From density inequalities to an energy bound: W²²⁺

W²²⁺ (tellurium-like tungsten) has 52 electrons and a fixed nucleus, with H = Σᵢ(−½∇ᵢ² − 74/rᵢ) + W (continuum, nonrelativistic, atomic units), where W sums 1/rᵢⱼ over 1326 pairs. A state with density ρ has kinetic energy T ≥ K∫ρ^(5/3) with K = 2.235 (Lieb–Thirring, with Frank, Hundertmark, Jex and Nam's constant), and ⟨W⟩ ≥ D(ρ) − C∫ρ^(4/3) with C = 1.68 (Lieb–Oxford), where D is the Hartree energy. Use them to bound W²²⁺'s lowest energy E.

Bounds are rounded outwards (lower ones down, upper ones up). Gaps and percentages come from the printed numbers.

The Hartree–Fock determinant [Kr] 4d¹⁰ 4f⁶ ⁷F gives E ≤ −15091. It has T = 15092 against K∫ρ^(5/3) = 11166, and a repulsion 281 below its Hartree energy against the allowance C∫ρ^(4/3) = 610 (ρ spherically averaged). So Lieb–Thirring gives away 3926, or 26% of T, and Lieb–Oxford 329.

Without W, Lieb–Thirring gives E ≥ −1.471 × 74² × 52^(1/3) ≥ −30067, where the exact shells give −74²(2/2 + 8/8 + 18/18 + 24/32) ≥ −20535. To keep W, use D(ρ) ≥ ∫Vρ − D(σ), which drops D(ρ − σ) ≥ 0. Here σ is a sum of Gaussians of charges q and radii a, with the potential V = Σq erf(r/a)/r. Then E ≥ 52μ − D(σ) + ∫min[Kρ^(5/3) − Cρ^(4/3) − (74/r − V + μ)ρ], minimized over ρ at each point. With (q, a) = (0.83, 0.0066), (5, 0.031), (16.4, 0.1), (29.7, 0.28) and μ = −31, E ≥ −23300. That is still 2765 below the bare shells.

Instead, apply Lieb–Thirring only to a share ε of T, just to tame the concave term, and keep the rest exact. As f(ρ) = εKρ^(5/3) − Cρ^(4/3) ≥ −C²ρ/(4εK), that costs about εT + 52C²/(4εK) = 15092ε + 16.4/ε, which suggests ε ≈ 0.033. The full bound is best at ε = 0.032, which leaves 52 electrons in h = −0.484∇² − 74/r + V − C²/(0.128K), a shift of about 9.87. Then (q, a) = (1.3, 0.012), (5.1, 0.046), (16.4, 0.13), (29.4, 0.39) gives D(σ) ≤ 4882.16 (the unrounded sum of self-energies near 56.2, 226, 825, 884 and cross terms near 157, 184, 111, 684, 431, 1323) and, per electron, the lower bounds 1s² −2424.19, 2s² −421.03, 2p⁶ −403.81, 3s² −119.81, 3p⁶ −112.01, 3d¹⁰ −97.56, 4s² −47.61, 4p⁶ −44.38, 4d¹⁰ −38.56, 4f⁶ −31.09, so E ≥ −10934.22 − 4882.16 ≥ −15817.

A better line under f is a tangent to its convex envelope g, taken at the local value of σ: f(ρ) ≥ g(σ) + g′(σ)(ρ − σ). For ε = 0.045, g = f above ρ = (C/(2εK))³ = 583, where the determinant has about 13 electrons. Now h = −0.4775∇² − 74/r + V + g′(σ), with (q, a) = (0.17, 0.0061), (1.2, 0.014), (5.3, 0.049), (15.7, 0.13), (29.6, 0.38). The tables give its terms at a few radii (adding V's parts as rounded), and then its filled levels beside the unscreened ones.

r | σ | V | g′(σ)
0.01 | 65400 | 17 + 83 + 120 + 136 + 88 = 444 | 182
0.02 | 18400 | 8 + 57 + 116 + 135 + 88 = 404 | 57.7
0.05 | 4060 | 3 + 24 + 90 + 130 + 87 = 334 | 6.93
0.1 | 926 | 2 + 12 + 53 + 114 + 86 = 267 | −5.91
0.2 | 194 | 0.8 + 6.0 + 26.5 + 76.2 + 80.4 = 189.9 | −7.02
0.5 | 17.2 | 0.3 + 2.4 + 10.6 + 31.4 + 55.5 = 100.2 | −7.02
1 | 0.0952 | 0.2 + 1.2 + 5.3 + 15.7 + 29.6 = 52.0 | −7.02

subshell | electrons | −74²/(1.91n²) | determinant's orbital energy | level ≥
1s | 2 | −2867 | −2386 | −2346.99
2s | 2 | −717 | −417 | −412.95
2p | 6 | −717 | −400 | −398.29
3s | 2 | −319 | −115 | −116.82
3p | 6 | −319 | −107 | −109.83
3d | 10 | −319 | −92.9 | −96.53
4s | 2 | −179 | −41.1 | −45.03
4p | 6 | −179 | −37.7 | −42.00
4d | 10 | −179 | −31.5 | −36.39
4f | 6 | −179 | −24.0 | −28.88

With D(σ) ≤ 4873.96 (the unrounded sum of self-energies near 1.89, 41.0, 229, 756, 920 and cross terms near 15.1, 20.6, 23.1, 14.9, 141, 163, 105, 676, 462, 1306) and ∫[σg′(σ) − g(σ)] ≤ 172.11, E ≥ −10646.78 − 4873.96 − 172.11 ≥ −15693. Other shares, with σ refitted, give:

ε | constant shift: E ≥ | tangent: E ≥ | gain
0.01 | −16605 | −16604 | 1
0.02 | −15937 | −15911 | 26
0.09 | −16461 | −15810 | 651
0.2 | −18599 | −16286 | 2313

Evaluating each step in the determinant splits the gap (uncertified):

step | constant, ε = 0.032 | tangent, ε = 0.045
Lieb–Oxford | 329 | 329
Lieb–Thirring on εT | 126 | 177
replacing f by a line | 261 | 89
D(ρ − σ) | 1 | 1
the rest (orbital relaxation, mesh and rounding) | 9 | 6

The pointwise, constant and tangent bounds miss the determinant by 54%, 4.8% and 4.0% of its energy. In the last, Lieb–Oxford causes 55% of the gap. The bound −15693 closes 89% of the bare shells' gap. Onsager's smearing, which needs no share of T, gives the best bound, E ≥ −15357. The pointwise, constant and tangent bounds took 0.9, 2 and 9 seconds, but the constant one started from the σ of Onsager's bound, which took 5.